Free energy of the spin-½ XY ferromagnet on the triangular lattice at T = 3

The infinite triangular lattice has a site at each integer (x,y). Bonds join sites that differ by (1,0), (0,1) or (1,−1). Each site has Pauli matrices X, Y, Z, and H is the sum of −XᵢXⱼ − YᵢYⱼ over bonds. Bound f = −T ln tr e^(−H/T) per site.

Bounds are rounded outwards (lower ones down, upper ones up). Gaps and their scale Δ come from the printed numbers, and Δ is rounded up.

Cover the lattice with copies of a tile of N sites. The product of their Gibbs states gives Nf ≤ −T ln tr e^(−H_tile/T) + ⟨cut bonds⟩ (Gibbs–Bogoliubov). For a lower bound, put bonds related by H's symmetries in one class, and divide each coupling in the tile by the share of its class that the tiles keep. H is then the mean of that tiling's symmetric images, and as f is concave in H, Nf is at least the scaled tile's free energy.

The tile 1 = (0,−1), 2 = (0,0), repeated by (1,0) and (0,2), has these levels, with Sᶻ = ΣZᵢ/2.
Sᶻ = 0: on ↑↓, ↓↑, [0, −2; −2, 0] gives −2, 2
Sᶻ = ±1: 0
The trace is e^(2/3) + 2 + e^(−2/3) ≈ 4.4612, and the cut bonds average zero, so f ≤ −2.2431. Scaling 1–2 by 6 makes the trace e^(4) + 2 + e^(−4) ≈ 56.616, so f ≥ −6.0545.

The tile 1 = (0,0), 2 = (1,0), 3 = (0,1), repeated by (3,0) and (1,1), has these levels.
Sᶻ = ±1/2: on ↑↑↓, ↑↓↑, ↓↑↑, [0, −2, −2; −2, 0, −2; −2, −2, 0] gives −4, 2 (×2)
Sᶻ = ±3/2: 0
The trace is 2e^(4/3) + 2 + 4e^(−2/3) ≈ 11.641, so f ≤ −2.4545. Scaling 1–2, 1–3, 2–3 by 3 makes the trace 2e^(4) + 2 + 4e^(−2) ≈ 111.74, so f ≥ −4.7162.

The tile 1 = (0,−1), 2 = (1,−1), 3 = (−1,0), 4 = (0,0), repeated by (2,0) and (0,2), has these levels.
Sᶻ = 0: on ↑↑↓↓, ↑↓↑↓, ↑↓↓↑, ↓↑↑↓, ↓↑↓↑, ↓↓↑↑, [0, 0, −2, −2, −2, 0; 0, 0, −2, −2, 0, −2; −2, −2, 0, 0, −2, −2; −2, −2, 0, 0, −2, −2; −2, 0, −2, −2, 0, 0; 0, −2, −2, −2, 0, 0] gives −1 − √33, −2, 0, 2 (×2), −1 + √33
Sᶻ = ±1: on ↑↑↑↓, ↑↑↓↑, ↑↓↑↑, ↓↑↑↑, [0, −2, −2, −2; −2, 0, 0, −2; −2, 0, 0, −2; −2, −2, −2, 0] gives −1 − √17, 0, 2, −1 + √17
Sᶻ = ±2: 0
The trace is e^(2.248) + 2e^(1.7077) + e^(2/3) + 5 + 4e^(−2/3) + 2e^(−1.04) + e^(−1.58) ≈ 30.416, so f ≤ −2.5612. Scaling 1–2, 1–3, 1–4, 2–4, 3–4 by 12/5 makes the trace e^(5.39565) + 2e^(4.09848) + e^(8/5) + 5 + 4e^(−8/5) + 2e^(−2.50) + e^(−3.80) ≈ 351.89, so f ≥ −4.3975.

These are the bounds from the most compact tiles found, with times that leave out that search.
N | bonds kept | f ≥ | f ≤ | time
2 | 1 of 6 | −6.0545 | −2.2431 | 0.01 s
3 | 3 of 9 | −4.7162 | −2.4545 | <0.01 s
4 | 5 of 12 | −4.3975 | −2.5612 | <0.01 s
5 | 7 of 15 | −4.2280 | −2.6230 | 0.01 s
6 | 9 of 18 | −4.1332 | −2.6644 | 0.02 s
7 | 12 of 21 | −3.9965 | −2.7643 | 0.03 s
8 | 14 of 24 | −3.9578 | −2.7768 | 0.04 s
9 | 16 of 27 | −3.9289 | −2.7865 | 0.06 s
10 | 19 of 30 | −3.8674 | −2.8450 | 0.2 s
11 | 21 of 33 | −3.8544 | −2.8468 | 0.5 s
12 | 24 of 36 | −3.8092 | −2.8903 | 2 s

Now order the sites by y, then x. Give each a shield, a few earlier sites, and let h be its bonds to earlier sites. By strong subadditivity, f is at least the mean over sites of ⟨h⟩ − T[S(site and shield) − S(shield)]. Each term alone is at least −T ln λmax(R), where R is e^(−h/T) traced over the site.
(0,0) has the earlier neighbours (−1,0), (1,−1), (0,−1), and R has eigenvalues 2.231 (×4), 2.744 (×2), 3.773 (×2). Its shield then grows by (2,−1), (3,−1), (−2,0).
So −3 ln(3.773) gives f ≥ −3.99. The Markov entropy decomposition instead minimizes that mean over density matrices that agree wherever their images under H's symmetries overlap, with shields grown to k sites. Its gap to the best tiling's f ≤ −2.8903 is given relative to Δ = 1.40, the most that the best lower bound lets f lie below −T ln 2.
k | unknown averages | f ≥ | gap/Δ | time
3 | 11 | −3.6573 | 55% | 0.07 s
4 | 57 | −3.5470 | 47% | 0.2 s
5 | 248 | −3.5074 | 44% | 1 s
6 | 823 | −3.4783 | 42% | 13 s

These are some uncertified averages in the density matrices that attain those bounds, with a dash where none of them holds the sites.
average | k = 3 | k = 4 | k = 6
⟨XX⟩ on (0,0), (1,0) | 0.494 | 0.486 | 0.476
⟨XX⟩ on (0,0), (2,−1) | 0.574 | 0.441 | 0.390
⟨XX⟩ on (−1,0), (2,−1) | – | 0.525 | 0.387
⟨XX⟩ on (0,−1), (2,−1) | – | 0.522 | 0.380

For comparison, the high-temperature series −T ln 2 − 3T⁻¹ − 4T⁻² − (1/2)T⁻³ is no bound. It is set beside the bounds on f here.
T | k = 5 ≥ | tiles ≤ | series
12 | −8.599 | −8.499 | −8.596
6 | −4.791 | −4.545 | −4.772
3 | −3.508 | −2.890 | −3.542
3/2 | −3.384 | −2.429 | −4.966
3/4 | −3.440 | −2.331 | −12.816